Which occupied and virtual blocks of T1 and T2 matter: 6 electrons in 6 orbitals of the penta-2,4-dieniminium ion with its C4–C5–N–H13 dihedral at 80°

The penta-2,4-dieniminium ion (C₅H₈N⁺, SMILES C=C/C=C/C=[NH2+], with its heavy atoms numbered from the left), turned about its C5–N bond so that the dihedral C4–C5–N–H13 is 80° (from 0°). Bond lengths in Å: C1–C2 1.34; C3–C4 1.37; C4–C5 1.40. We keep 6 electrons in 6 localized RHF/6-31G orbitals, and freeze the other 38. Filled in the mean field: 1 = p(N), 2 = π(C3–C4–C5), 3 = π(C1–C2). Empty: 4 = π*(C4–C5), 5 = π*(C3–C4), 6 = π*(C1–C2).

H = Σ h_pq E_pq + ½ Σ (pq|rs)(E_pq E_rs − δ_qr E_ps), where E_pq = a_p†a_q + b_p†b_q, and a and b annihilate up and down electrons. Our bounds are for this finite model, defined by these rounded integrals, with h_pq = h_qp, (pq|rs) = (qp|rs) = (rs|pq) and all others zero. Repulsion integrals under 12 were replaced by their mean field. All energies are in millihartree.
h11 = −1906, h22 = −1867, h33 = −1624, h44 = −1620, h55 = −1485, h66 = −1247, h12 = −21, h13 = 6, h14 = −8, h15 = −17, h23 = −56, h24 = 11, h25 = 34, h26 = −33, h34 = −36, h35 = −55, h36 = 115, h45 = −58, h46 = 6, h56 = 56
(11|11) = 635, (11|22) = 227, (11|33) = 108, (11|44) = 323, (11|55) = 160, (11|66) = 99, (22|22) = 410, (22|33) = 201, (22|44) = 388, (22|55) = 358, (22|66) = 176, (33|33) = 417, (33|44) = 158, (33|55) = 307, (33|66) = 426, (44|44) = 506, (44|55) = 269, (44|66) = 141, (55|55) = 499, (55|66) = 262, (66|66) = 500
(24|24) = 97, (25|25) = 77, (35|35) = 49, (36|36) = 119, (45|45) = 22, (56|56) = 18
(11|14) = 37, (11|15) = 17, (11|24) = −53, (11|25) = −34, (11|26) = 16, (11|34) = 21, (11|35) = 15, (11|36) = −12, (22|14) = −15, (22|24) = 37, (22|25) = −44, (22|26) = 29, (22|34) = 18, (22|35) = 46, (22|36) = −31, (22|45) = −35, (22|46) = 12, (22|56) = −14, (33|24) = 29, (33|25) = 46, (33|26) = −22, (33|34) = −29, (33|35) = −48, (33|36) = −28, (33|45) = 13, (33|56) = 32, (44|14) = −17, (44|24) = −65, (44|25) = −66, (44|26) = 32, (44|34) = 34, (44|35) = 30, (44|36) = −23, (44|45) = −15, (44|56) = −14, (55|23) = 41, (55|24) = 67, (55|25) = 64, (55|35) = 64, (55|36) = −59, (55|46) = 15, (66|24) = 26, (66|25) = 35, (66|26) = −33, (66|34) = −34, (66|35) = −64, (66|36) = 37, (66|45) = 12, (66|56) = 22
(23|24) = 12, (23|25) = 19, (23|35) = 15, (23|36) = −15, (24|34) = −13, (24|45) = −31, (24|46) = 13, (25|26) = −15, (25|35) = 16, (25|45) = 29, (26|36) = −13, (34|35) = 13, (35|56) = −18, (36|46) = −16, (36|56) = −35

We want the energy E of the lowest singlet to within 2, using only some blocks of the three-index conditions. A block takes each factor from one class of the mean field's orbitals: occupied (o), {1,2,3}; virtual (v), {4,5,6}. The variational 2-RDM (two-electron reduced density matrix) lower bound, or bootstrap, is a semidefinite program. Its unknowns are the one- and two-body moments (expectation values), and it minimizes ⟨H⟩ under conditions that the true state meets. The moments that it finds, the minimizer, need not be those of any state. They can be taken real, and averaged over spin rotations. We start with the sum rules ⟨N⟩ = 6, ⟨E_pq N⟩ = 6⟨E_pq⟩ and ⟨S²⟩ = 0, and with ⟨O†O⟩ ≥ 0 for every O that removes two electrons (the P condition), adds two (Q) or moves one (G). At each step we try further conditions, shortlist them, and from that list keep the cheapest that meets the target, or else the cheapest that gains at least two thirds as much as the best. A new block can be a matrix of its own, or share one with other blocks, which adds the entries between them. If it joins the last matrix that we kept, we count only the rise in cost.

For orbital 1, say, α1 = a1†a1, β1 = b1†b1, α1′ = 1 − α1, n1 = E11, m1 = 2 − n1, S1 is its spin, and z1 and d1 project on zero and double occupation. A configuration lists the number of electrons in each orbital. The upper bound comes from a truncated configuration-interaction (CI) trial state, here CISD (up to two electrons moved from 222000), at −7232.47. Its main configurations, with their weights rounded down, are 222000 93.9%, 220002 2.7%, 202200 1.3%, 202020 0.76%, 220020 0.19%, 202011 0.14%. We build several such states with the help of full CI, which is affordable here, and pick one with a small error. Full CI also guides the search, by showing how much is left to gain. Numbers are computed in floating point unless they are called proved. Proved bounds are rounded outwards. Unproved energies and gains can be off by 1 in their last digit, as we round them so that they add up. Working uses the printed numbers, an expectation value given without working uses the unrounded moments, and a 0 may be a small number rounded.

Step 1. P, Q and G give −7240.16, which leaves a gap of 7.69. We show a few of the moments, rounded, in units of 10⁻⁴. We mostly pick ones that differ a lot from the trial state's, or that a test below depends on.
moment | meaning | trial state | minimizer
m1 | holes in p(N) | 1 | 159
m1n4 | holes in p(N) times electrons in π*(C4–C5) | 1 | 266
m2m3 | holes in π(C3–C4–C5) times holes in π(C1–C2) | 27 | 628
m2n6 | holes in π(C3–C4–C5) times electrons in π*(C1–C2) | 55 | 533
m3n5 | holes in π(C1–C2) times electrons in π*(C3–C4) | 131 | 647
E42² | a pair from π(C3–C4–C5) to π*(C4–C5) | −2279 | −2617
E52² | a pair from π(C3–C4–C5) to π*(C3–C4) | −1690 | −2154
Against the trial state, the minimizer changes the terms of H that move no electrons by +19.5. Among the others, it saves most on moving a pair from π(C3–C4–C5) to π*(C3–C4) (−3.6), then a pair from π(C3–C4–C5) to π*(C4–C5) (−3.3), then an electron from π(C1–C2) to π*(C3–C4) (−2.8).
With K = n4 + n5 + n6 electrons excited, ⟨K(K − 1)⟩/⟨K⟩ would be 1 for double excitations alone. It is 0.98 in the trial state and 1.96 in the minimizer, whose excitations come in larger bunches.

To find the numbered tests, we scan thousands of simple three-index inequalities at the minimizer, and pick a few that it breaks, favouring short ones with a large estimated gain.

Erdahl's T2 condition is ⟨O†O + OO†⟩ ≥ 0 for any sum O of products of a creator followed by two annihilators. The three-body terms cancel. T2′ extends T2 by letting each of its two squares add its own single annihilators, on any of the same orbitals, to O.
(1) This tests the amplitude for moving a pair from π(C3–C4–C5) to π*(C4–C5) with the T2′ operators u = n4a2, v = m1a2 and w = E24a4, writing (u,v) for ⟨u†v + vu†⟩.
(u,u) = ⟨n4 + 2 d4⟩ = 493 + 2(216) = 925
(v,v) = ⟨m1 + 2 z1⟩ = 159 + 2(1) = 161
(w,w) = ⟨1 − ½ m2 − n4 + d4 + ½ m2n4⟩ = 10000 − ½(737) − 493 + 216 + ½(874) = 9791.5
(u,v) = ⟨m1n4⟩ = 266
(u,w) = ⟨−E42²⟩ = 2617
(v,w) = 0
For O = 4u − 4v − w, (O,O) = 16(925) + 16(161) + 9791.5 − 32(266) − 8(2617) + 8(0) = −2280.5, which is impossible. The trial state gives 1355.

T1 is like T2, but for products of three annihilators.
(2) This tests the amplitude for moving a pair from π(C3–C4–C5) to π*(C4–C5) with the T1 operators u = a1a4b4, v = a1a2b4 and w = a1a2b2.
(u,u) = ⟨α1α4β4 + α1′α4′β4′⟩ = ⟨½ m1 + d4 − ½ m1n4⟩ = ½(159) + 216 − ½(266) = 162.5
(v,v) = ⟨α1α2β4 + α1′α2′β4′⟩ = ⟨½ n4 + ¼ m1m2 − ¼ m1n4 − ¼ m2n4 + ⅓ S1·S2 − ⅓ S1·S4 − ⅓ S2·S4⟩ = ½(493) + ¼(185) − ¼(266) − ¼(874) + ⅓(−15) − ⅓(−18) − ⅓(−14) ≈ 13.4
(w,w) = ⟨α1α2β2 + α1′α2′β2′⟩ = ⟨1 − ½ m1 − m2 + z2 + ½ m1m2⟩ = 10000 − ½(159) − 737 + 334 + ½(185) = 9610
(u,v) = ⟨−a4†a2α1′ + a4†a2β4⟩ = ⟨½ E42n4 − ⅙ E42m1 − ⅙ E41E12⟩ = ½(85) − ⅙(−33) − ⅙(−50) ≈ 56
(u,w) = ⟨a4†b4†b2a2⟩ = ⟨½ E42²⟩ = ½(−2617) = −1308.5
(v,w) = ⟨b4†b2 − b4†b2α1′ − b4†b2α2′⟩ = ⟨½ E42 − ½ E42m2 − ⅓ E42m1 + ⅙ E41E12⟩ = ½(−364) − ½(56) − ⅓(−33) + ⅙(−50) ≈ −207
For O = 8u − 6v + w, (O,O) = 64(162.5) + 36(13.4) + 9610 − 96(56) + 16(−1308.5) − 12(−207) ≈ −3336, which is impossible. The trial state gives 1363.

A condition's cost is its number of Lagrange multipliers: one for an equation or inequality, and r(r + 1)/2 for each spin block with r rows, which makes 2034 for P, Q and G. Its least eigenvalue is that of its matrix at the current minimizer, in the moments' units, with a row for each distinct product of operators. Its gain is the rise in the bound when we add it and solve again.
condition | cost | least eigenvalue | gain
T1 on ooo | 37 | 9333 | 0.00
T1 on oov | 423 | −34 | 0.71
T1 on ovv | 423 | −65 | 0.95
T1 on vvv | 37 | 9324 | 0.00
T2 on o†oo | 423 | −17 | 0.03
T2 on o†ov | 1863 | −42 | 0.30
T2 on o†vv | 423 | 9325 | 0.00
T2 on v†oo | 423 | 9319 | 0.00
T2 on v†ov | 1863 | −39 | 0.31
T2 on v†vv | 423 | −58 | 0.18
We keep T1 on ovv, and the gap falls to 6.74.

Step 2.
moment | meaning | trial state | minimizer
m2m3 | holes in π(C3–C4–C5) times holes in π(C1–C2) | 27 | 551
m2n5 | holes in π(C3–C4–C5) times electrons in π*(C3–C4) | 375 | 774
m2n6 | holes in π(C3–C4–C5) times electrons in π*(C1–C2) | 55 | 497
m3n5 | holes in π(C1–C2) times electrons in π*(C3–C4) | 131 | 609
E53 | an electron from π(C1–C2) to π*(C3–C4) | −132 | 81
⟨K(K − 1)⟩/⟨K⟩ is 1.86, against 0.98 in the trial state.

(3) This tests the amplitude for moving an electron from π(C1–C2) to π*(C3–C4) with the T1 operators u = a3b3a6, v = a3b5a6 and w = b3a5a6.
(u,u) = ⟨α3β3α6 + α3′β3′α6′⟩ = ⟨½ n6 + z3 − ½ m3n6⟩ = 90
(v,v) = ⟨α3β5α6 + α3′β5′α6′⟩ = ⟨½ m3 − ¼ m3n5 − ¼ m3n6 + ¼ n5n6 − ⅓ S3·S5 + ⅓ S3·S6 − ⅓ S5·S6⟩ = 28
(w,w) = ⟨β3α5α6 + β3′α5′α6′⟩ = ⟨½ m3 − ¼ m3n5 − ¼ m3n6 + ¼ n5n6 − ⅓ S3·S5 − ⅓ S3·S6 + ⅓ S5·S6⟩ = 24
(u,v) = ⟨−b5†b3α3′ + b5†b3α6⟩ = ⟨−½ E53m3 + ⅓ E53n6 + ⅙ E63E56⟩ = 60
(u,w) = ⟨a5†a3β3′ − a5†a3α6⟩ = ⟨½ E53m3 − ⅙ E53n6 + ⅙ E63E56⟩ = −59
(v,w) = ⟨−a3†b5†b3a5⟩ = ⟨⅔ S3·S5⟩ = −5
For O = u − v + w, (O,O) = 90 + 28 + 24 − 2(60) + 2(−59) − 2(−5) = −86, which is impossible. The trial state gives 105.

(4) This tests the amplitude for moving a pair from π(C3–C4–C5) to π*(C4–C5) with the T2 operators u = b4†a2a5, v = b4†a4a5 and w = b2†a4a5.
(u,u) = ⟨α2β4′α5 + α2′β4α5′⟩ = ⟨½ n5 + ¼ m2n4 − ¼ m2n5 − ¼ n4n5 + ⅓ S2·S4 + ⅓ S2·S5 + ⅓ S4·S5⟩ = 168
(v,v) = ⟨α4β4′α5 + α4′β4α5′⟩ = ⟨½ n4 − d4 + ⅔ S4·S5⟩ = 30
(w,w) = ⟨β2′α4α5 + β2α4′α5′⟩ = ⟨1 − ½ m2 − ½ n4 − ½ n5 + ¼ m2n4 + ¼ m2n5 + ¼ n4n5 + ⅓ S2·S4 + ⅓ S2·S5 + ⅓ S4·S5⟩ = 9617
(u,v) = ⟨−a4†a2β4 + a4†a2α5⟩ = ⟨−½ E42n4 + ⅙ E42n5 − ⅙ E52E45⟩ = −58
(u,w) = ⟨−a4†b4†b2a2⟩ = ⟨−½ E42²⟩ = 1289
(v,w) = ⟨b4†b2 − b4†b2α4 − b4†b2α5⟩ = ⟨½ E42 − ½ E42n4 − ⅓ E42n5 − ⅙ E52E45⟩ = −208
For O = 8u + 5v − w, (O,O) = 64(168) + 25(30) + 9617 + 80(−58) − 16(1289) − 10(−208) = −2065, which is impossible. The trial state gives 2733.

From here on we list a block on its own only if its least eigenvalue is negative, and among the six lowest for single blocks. We try only a few shared matrices: up to five that add a block to the last matrix that we kept and, from step 3, up to two that pair new blocks of the other type, T1 or T2. Where there are more to choose from, we compare their least eigenvalues, and favour low ones. We solve with 12 conditions, and list 6.
condition | cost | least eigenvalue | gain
T2 on o†ov | 1863 | −1.1 | 0.00
T2 on v†ov | 1863 | −21 | 0.08
T2 on v†vv | 423 | −25 | 0.03
T1 on ovv and ooo in one matrix | 262 | −79 | 1.01
T1 on ovv and oov in one matrix | 1233 | −87 | 3.23
T1 on ovv and vvv in one matrix | 262 | −7.1 | 0.07
The last addition has cut the gain of T2 on o†ov from 0.30 to 0.00. We keep T1 on ovv and oov in one matrix, and the gap falls to 3.51.

Step 3.
moment | meaning | trial state | minimizer
m1n4 | holes in p(N) times electrons in π*(C4–C5) | 1 | 119
m2m3 | holes in π(C3–C4–C5) times holes in π(C1–C2) | 27 | 304
m2n5 | holes in π(C3–C4–C5) times electrons in π*(C3–C4) | 375 | 567
m2n6 | holes in π(C3–C4–C5) times electrons in π*(C1–C2) | 55 | 293
E63² | a pair from π(C1–C2) to π*(C1–C2) | −3220 | −3412
⟨K(K − 1)⟩/⟨K⟩ is 1.47, against 0.98 in the trial state.

(5) This tests the amplitude for moving a pair from π(C3–C4–C5) to π*(C4–C5) with the T1 operators u = a1a4b4, v = a1a5b5 and w = a1a2b2.
(u,u) = ⟨α1α4β4 + α1′α4′β4′⟩ = ⟨½ m1 + d4 − ½ m1n4⟩ = ½(68) + 178 − ½(119) = 152.5
(v,v) = ⟨α1α5β5 + α1′α5′β5′⟩ = ⟨½ m1 + d5 − ½ m1n5⟩ = ½(68) + 140 − ½(44) = 152
(w,w) = ⟨α1α2β2 + α1′α2′β2′⟩ = ⟨1 − ½ m1 − m2 + z2 + ½ m1m2⟩ = 10000 − ½(68) − 630 + 282 + ½(79) = 9657.5
(u,v) = ⟨a5†b5†b4a4⟩ = ⟨½ E54²⟩ = ½(205) = 102.5
(u,w) = ⟨a4†b4†b2a2⟩ = ⟨½ E42²⟩ = ½(−2472) = −1236
(v,w) = ⟨a5†b5†b2a2⟩ = ⟨½ E52²⟩ = ½(−1906) = −953
For O = 6u + 2v + w, (O,O) = 36(152.5) + 4(152) + 9657.5 + 24(102.5) + 12(−1236) + 4(−953) = −428.5, which is impossible. The trial state gives 637.

(6) This tests the amplitude for moving a pair from π(C3–C4–C5) to π*(C4–C5) with the T2 operators u = b4†a2a5, v = b4†a2a4 and w = b2†a4a5.
(u,u) = ⟨α2β4′α5 + α2′β4α5′⟩ = ⟨½ n5 + ¼ m2n4 − ¼ m2n5 − ¼ n4n5 + ⅓ S2·S4 + ⅓ S2·S5 + ⅓ S4·S5⟩ = 169
(v,v) = ⟨α2α4β4′ + α2′α4′β4⟩ = ⟨½ n4 − d4 + ⅔ S2·S4⟩ = 23
(w,w) = ⟨β2′α4α5 + β2α4′α5′⟩ = ⟨1 − ½ m2 − ½ n4 − ½ n5 + ¼ m2n4 + ¼ m2n5 + ¼ n4n5 + ⅓ S2·S4 + ⅓ S2·S5 + ⅓ S4·S5⟩ = 9645
(u,v) = ⟨a5†a4 − a5†a4α2′ − a5†a4β4⟩ = ⟨½ E54 − ½ n4E54 − ⅙ E54m2 − ⅙ E52E24⟩ = −6
(u,w) = ⟨−a4†b4†b2a2⟩ = ⟨−½ E42²⟩ = 1236
(v,w) = ⟨a5†b4†b2a2⟩ = ⟨½ E42E52⟩ = −216
For O = 7u − 6v − w, (O,O) = 49(169) + 36(23) + 9645 − 84(−6) − 14(1236) + 12(−216) = −638, which is impossible. The trial state gives 1279.

We solve with 12 conditions, and list 6.
condition | cost | least eigenvalue | gain
T2 on v†ov | 1863 | −2.8 | 0.00
T2 on v†vv | 423 | −4.9 | 0.00
T1 on ovv, oov and ooo in one matrix | 487 | −40 | 0.78
T1 on ovv, oov and vvv in one matrix | 487 | −50 | 1.36
T2 on o†vv and v†ov in one matrix | 3987 | −39 | 0.46
T2 on v†oo and v†vv in one matrix | 1656 | −23 | 0.10
We keep T1 on ovv, oov and vvv in one matrix, and the gap falls to 2.15.

Step 4.
moment | meaning | trial state | minimizer
m2 | holes in π(C3–C4–C5) | 518 | 600
m2m3 | holes in π(C3–C4–C5) times holes in π(C1–C2) | 27 | 119
m2n6 | holes in π(C3–C4–C5) times electrons in π*(C1–C2) | 55 | 153
E42² | a pair from π(C3–C4–C5) to π*(C4–C5) | −2279 | −2436
E63² | a pair from π(C1–C2) to π*(C1–C2) | −3220 | −3402
Against the trial state, the minimizer changes the terms of H that move no electrons by +7.19. Among the others, it saves most on moving a pair from π(C1–C2) to π*(C1–C2) (−2.16), then a pair from π(C3–C4–C5) to π*(C4–C5) (−1.52), then a pair from π(C3–C4–C5) to π*(C3–C4) (−1.36).
⟨K(K − 1)⟩/⟨K⟩ is 1.14, against 0.98 in the trial state.

We solve with 10 conditions, and list 5.
condition | cost | least eigenvalue | gain
T2 on v†ov | 1863 | −0.82 | 0.00
T2 on v†vv | 423 | −0.35 | 0.00
T1 on ovv, oov, vvv and ooo in one matrix | 552 | −7.7 | 0.19
T2 on v†ov and v†vv in one matrix | 3987 | −6.1 | 0.07
T2 on o†vv and v†vv in one matrix | 1656 | −4.7 | 0.02
We keep T1 on ovv, oov, vvv and ooo in one matrix, and the gap falls to 1.96.

These four additions cost 2695, and meet the target. For comparison, P, Q and G would leave 1.96 with all of T1 at a cost of 2695, or 1.56 with all of T2′ at a cost of 30201.

For the conditions that we kept, the Lagrange multipliers write H as a constant plus terms with nonnegative expectation values (a sum-of-squares certificate, too long to print). Rounding them and the trial state, checking in exact arithmetic and rounding the result outwards proves −7234.43 ≤ E ≤ −7232.46.
Evaluating the certificate in the trial state shows where the remaining gap is, rounded so as to add up: 0.78 in P, 0.01 in Q, 0.47 in G and 0.70 in T1 on ovv, oov, vvv and ooo in one matrix. Full CI gives −7234.00, so 1.53 of the gap is the trial state's own error.